The vertical singlet–triplet gap of H₃Se⁺, by partitioning

H₃Se⁺ has three equal bonds from Se, spaced evenly about the z axis at the polar angle ∠HSez, one of them in the yz plane. It has Se–H = 1.49 Å and ∠HSez = 57°. Ĥ is the Coulomb Hamiltonian of 8 electrons (28 more are frozen) in 7 orbitals: 7a₁² 5e⁴ 8a₁² of Hartree–Fock (RHF) in cc-pVDZ, and the 3 virtual combinations closest to the STO-3G space. Its rounded integrals define a finite-basis problem, not the continuum one. Energies are in mEh, with totals counted from E(RHF) = −2401.250 Eh. The Fock levels are 7a₁ −1261 (75% on Se), 5e −840 (52% on Se), 8a₁ −743 (85% on Se), 6e 3 (53% on H) and 9a₁ 136 (61% on H). Percentages are uncertified weights of orbitals on sets of like atoms and, below, of vectors in excitations i → a of the RHF determinant (only the largest are listed). The active orbitals are then relaxed to minimize the mean energy of the two states below (CASSCF), and keep their names.

Bound G = E(triplet) − E(singlet) between the lowest states of each spin in these orbitals (labels in Cs), from growing sets of perturbatively selected configurations. Bounds are rounded outwards. Widths are taken from the printed bounds; other table entries, intermediate steps and diagnostics use unrounded values.

As an exception, the bounds on G come from the printed bounds on the two energies. The Ritz bound U is rounded up.

Each set starts from the heaviest configuration in its spin's lowest state, as found by an untimed diagonalization. The kept configurations give a Ritz bound U, with residual r. Replacing Ĥ's block among the others by anything smaller gives a lower bound, as a small Schur complement. Two choices are a flat floor q, and a scaled diagonal U + κ(D − U), with D each configuration's mean energy. The best q and κ are found from that whole block, and proved by Cholesky factorizations. For small r, the scaled bound is usually about U − e₂/κ, where e₂ = Σr²/(D − U) is the second-order correction.

The singlet (260 ¹A′ states) starts from RHF's occupations. Its largest second-order terms are 17.7 (5e² → 6e²), 5.91 (8a₁² → 6e²) and 5.61 (5e 8a₁ → 6e 9a₁). With a residual norm of 247.84 and q = 308, the flat bound is 155.02 − √(152.98² + 247.84²) ≈ −136.3.
kept | ms | U | ‖r‖ | q | flat bound | e₂ | κ | scaled bound | state that limits κ
1 | 16 | 2.1 | 248 | 308 | −136.3 | 52.0 | 0.55 | −81.2 | 44% 8a₁ → 6e
4 | 14 | −14.1 | 213 | 308 | −120.1 | 34.6 | 0.56 | −71.3 | 44% 8a₁ → 6e
12 | 13 | −26.1 | 185 | 316 | −108.3 | 23.6 | 0.58 | −65.4 | 39% 8a₁ → 6e
28 | 14 | −46.8 | 84.5 | 324 | −66.7 | 4.19 | 0.63 | −53.6 | 55% 8a₁ → 6e
60 | 17 | −50.63 | 35.5 | 328 | −54.34 | 0.547 | 0.65 | −51.50 | 59% 8a₁ → 6e
117 | 25 | −51.05 | 17.9 | 347 | −51.94 | 0.132 | 0.72 | −51.25 | 55% 8a₁ → 6e
With 60 kept, the scaled bound is 0.30 under the uncertified −51.196, and the flat one 3.1. Plain U − e₂ is no bound: with 1 kept it gives −49.9, above that −51.196.

The triplet (290 ³A′ states) starts from 8a₁ → 6e. Its largest second-order terms are 10.2 (5e² 8a₁ → 6e³), 5.37 (5e → 6e) and 4.58 (5e 8a₁ → 6e 9a₁). With a residual norm of 229.67 and q = 295, the flat bound is 288.68 − √(6.32² + 229.67²) ≈ 58.9.
kept | ms | U | ‖r‖ | q | flat bound | e₂ | κ | scaled bound | state that limits κ
1 | 18 | 282.4 | 230 | 295 | 58.9 | 54.4 | 0.07 | 89.6 | 88% 5e → 6e
4 | 16 | 270.2 | 212 | 474 | 134.2 | 42.7 | 0.47 | 191.8 | 65% 8a₁ → 9a₁
15 | 16 | 261.0 | 198 | 480 | 141.8 | 33.5 | 0.49 | 198.7 | 60% 8a₁ → 9a₁
37 | 18 | 251.6 | 176 | 710 | 187.0 | 24.8 | 0.62 | 211.7 | 29% 5e² → 6e²
67 | 21 | 230.1 | 82.7 | 908 | 218.5 | 4.22 | 0.70 | 223.4 | 18% 7a₁ → 9a₁
130 | 31 | 226.4 | 46.3 | 1319 | 224.3 | 1.02 | 0.76 | 225.0 | 7.2% 5e² 8a₁ → 6e² 9a₁
With 67 kept, the scaled bound is 1.9 under the uncertified 225.303, and the flat one 6.8. Plain U − e₂ is no bound: with 1 kept it gives 228.0, above that 225.303. Ignoring the signs outside the kept 67, as Gershgorin's discs do, would cut κ from 0.70 to 0.13.

Factorizations show that no other symmetry of either spin in this space falls below its bound. Row by row, with the better lower bound, G lies in [87.5, 363.6], [205.9, 341.5], [224.8, 326.4], [258.5, 305.2], [274.03, 281.60] and [276.05, 277.65]. The last is [7.511, 7.556] eV, with a width of 0.58% of the uncertified |G| = 276.5 mEh. In this space the singlet is lower, as row 1 is the first to show.

Varying ∠HSez, with new orbitals and about 45% kept:
∠HSez | singlet | energy | triplet | energy | G
57° | ¹A′, 95% RHF's occupations | [−51.25, −51.05] | ³A′, 88% 8a₁ → 6e | [225.0, 226.4] | [276.05, 277.65]
65° | ¹A′, 95% RHF's occupations | [−43.77, −43.51] | ³A′, 91% 8a₁ → 6e | [220.8, 222.2] | [264.31, 265.97]
75° | ¹A′, 96% RHF's occupations | [−14.44, −14.21] | ³A′, 92% 8a₁ → 9a₁ | [196.59, 197.40] | [210.80, 211.84]
85° | ¹A′, 96% RHF's occupations | [12.45, 12.61] | ³A′, 94% 8a₁ → 9a₁ | [163.50, 163.87] | [150.89, 151.42]

So G falls at each step from 57° to 85°.